Bounds from concavity in the t–J model on the plaquette ladder at n = 1/4

Spin-½ electrons move on an infinite one-dimensional lattice with sites A, B, C and D in each cell, and the operators c are projected so that no site is doubly occupied. Each cell's bonds, with the far end's cell offset in brackets, are of three types:
  α (in plaquettes): A–B, C–D, with t = 1, J = 2
  β (in plaquettes): A–C, B–D, with t = 1, J = 2
  γ (between plaquettes): B–A(1), D–C(1), with t = 0.8, J = 1.28
Each site has three bonds.

  H = Σ_bonds [−t T_ij + J(S_i·S_j − (1/4) n_i n_j)],

with T_ij = Σ_σ (c†_iσ c_jσ + h.c.), n_i = n_i↑ + n_i↓ and S_i the spin at i. There are n = 1/4 electrons per site, or 1 per cell, and e is the ground-state energy per site. Let x = 0.8 be the hopping on the γ bonds. What do energy bounds at other values of x prove about w = ⟨∂H/∂x⟩ per site, in any ground state at x = 0.8?

Bounds on e and w are rounded outwards (lower ones down, upper ones up). Gaps come from the printed numbers.

Here w = −0.5⟨T_ij on γ bonds⟩, averaged over equivalent terms. The ground state at x = 0.8 is a trial state at any other x, so e(x) ≤ e(0.8) + (x − 0.8)w. A lower bound at a larger x therefore limits w from below, and one at a smaller x from above.

Lower bounds come from Anderson's argument. In a symmetry-averaged state equivalent terms have equal means, so one cell of H − μ Σ n_i has the same mean as any cluster operator h with the same total coefficient for each type of term. That mean is at least the lowest level of h over all particle numbers. All sites are equivalent. The coefficients are optimized on the sites A0 B0 C0 D0 A1, and then on A0 B0 C0 D0 A1 B1 C1 D1 A2 C2, there with T_ij and S_i·S_j allowed on further pairs, in 6 s a point. Sites are named by position, so B1 is site B of cell 1. Upper bounds are from matrix-product states of bond dimension up to 56. The gap between the two is given relative to the energy that the upper bound gains over uncorrelated sites, filled at random.

At x = 0.8, with sites numbered from 1 as listed, the coefficients on five sites, at μ = −2.73, round to
  h = −1.72 T_12 − 0.28 T_34 − 0.21 T_13 − 1.79 T_24 − 1.6 T_25 + 2.72 S_1·S_2 + 1.28 S_3·S_4 + 1.22 S_1·S_3 + 2.78 S_2·S_4 + 2.56 S_2·S_5 − 1.46 n_1 n_2 + 0.46 n_3 n_4 + 0.54 n_1 n_3 − 1.54 n_2 n_4 − 0.64 n_2 n_5 + 1.9 n_1 + 5.03 n_2 + 0.45 n_3 + 2.03 n_4 + 1.51 n_5.
With 0, 1, 2, … electrons the lowest levels are about 0.00, −0.056, −0.058, 0.91, 1.98, 3.77. The proved minimum gives e ≥ [−0.0578 − 2.73]/4 ≥ −0.6970. A separate certificate, not shown, has less rounded coefficients, and its own minimum over all particle numbers gives −0.6967.

At x = 1.6, the coefficients on five sites, at μ = −3.37, round to
  h = −1.71 T_12 − 0.29 T_34 + 0.1 T_13 − 2.1 T_24 − 3.2 T_25 + 2.85 S_1·S_2 + 1.15 S_3·S_4 + 0.8 S_1·S_3 + 3.2 S_2·S_4 + 2.56 S_2·S_5 − 1.64 n_1 n_2 + 0.64 n_3 n_4 + 1.1 n_1 n_3 − 2.1 n_2 n_4 − 0.64 n_2 n_5 + 1.48 n_1 + 6.82 n_2 + 0.03 n_3 + 2.24 n_4 + 2.91 n_5.
The levels are about 0.00, −0.186, −0.184, 0.80, 2.11, 6.36. The proved minimum gives e ≥ [−0.1861 − 3.37]/4 ≥ −0.8891. A separate certificate with less rounded coefficients gives −0.8889.

The table's other lower bounds, including all those on 10 sites, come from separate certificates that are not shown. Unless stated otherwise, what follows uses the better lower bound in each row.
x | lower bound, 5 sites | lower bound, 10 sites | upper bound | uncorrelated sites | gap
0 | −0.5597 | −0.5413 | – | – | –
0.2 | −0.5823 | −0.5599 | – | – | –
0.4 | −0.6158 | −0.5934 | −0.5803 | −0.0413 | 2.4%
0.6 | −0.6526 | −0.6307 | – | – | –
0.8 | −0.6967 | −0.6704 | −0.6512 | −0.0413 | 3.1%
1.2 | −0.7919 | −0.7545 | – | – | –
1.6 | −0.8889 | −0.8431 | −0.8168 | −0.0413 | 3.4%
2.4 | −1.0854 | −1.0282 | – | – | –
3.2 | −1.2831 | −1.2191 | – | – | –

The chords from x = 0.8 are:
  to 0: w ≤ (−0.6512 + 0.5413)/0.8 ≤ −0.137
  to 0.2: w ≤ (−0.6512 + 0.5599)/0.6 ≤ −0.152
  to 0.4: w ≤ (−0.6512 + 0.5934)/0.4 ≤ −0.144
  to 0.6: w ≤ (−0.6512 + 0.6307)/0.2 ≤ −0.102
  to 1.2: w ≥ (−0.7545 + 0.6512)/0.4 ≥ −0.259
  to 1.6: w ≥ (−0.8431 + 0.6512)/0.8 ≥ −0.240
  to 2.4: w ≥ (−1.0282 + 0.6512)/1.6 ≥ −0.236
  to 3.2: w ≥ (−1.2191 + 0.6512)/2.4 ≥ −0.237
So −0.236 ≤ w ≤ −0.152, from x = 2.4 and 0.2. The trial state has −0.190 (uncertified). With five sites the range is −0.264 to −0.114. The short chord to 1.2 is not the best, and over so small a step the gap 0.0192 amounts to 0.048 in w.

At x = 0.4 the best chords go to 1.2 and 0.2: w ≥ (−0.7545 + 0.5803)/0.8 ≥ −0.218 and w ≤ (−0.5803 + 0.5599)/0.2 ≤ −0.102, against −0.162 in the trial state.
At x = 1.6 the best chords go to 3.2 and 0.4: w ≥ (−1.2191 + 0.8168)/1.6 ≥ −0.252 and w ≤ (−0.8168 + 0.5934)/1.2 ≤ −0.186, against −0.220 in the trial state.
These two ranges overlap, so they do not prove that w changes at all. Concavity also fills in the table: e(1) is at least the average of −0.6704 and −0.7545, so at least −0.7125, and at most −0.6512 + 0.2 × (−0.152) ≤ −0.6816.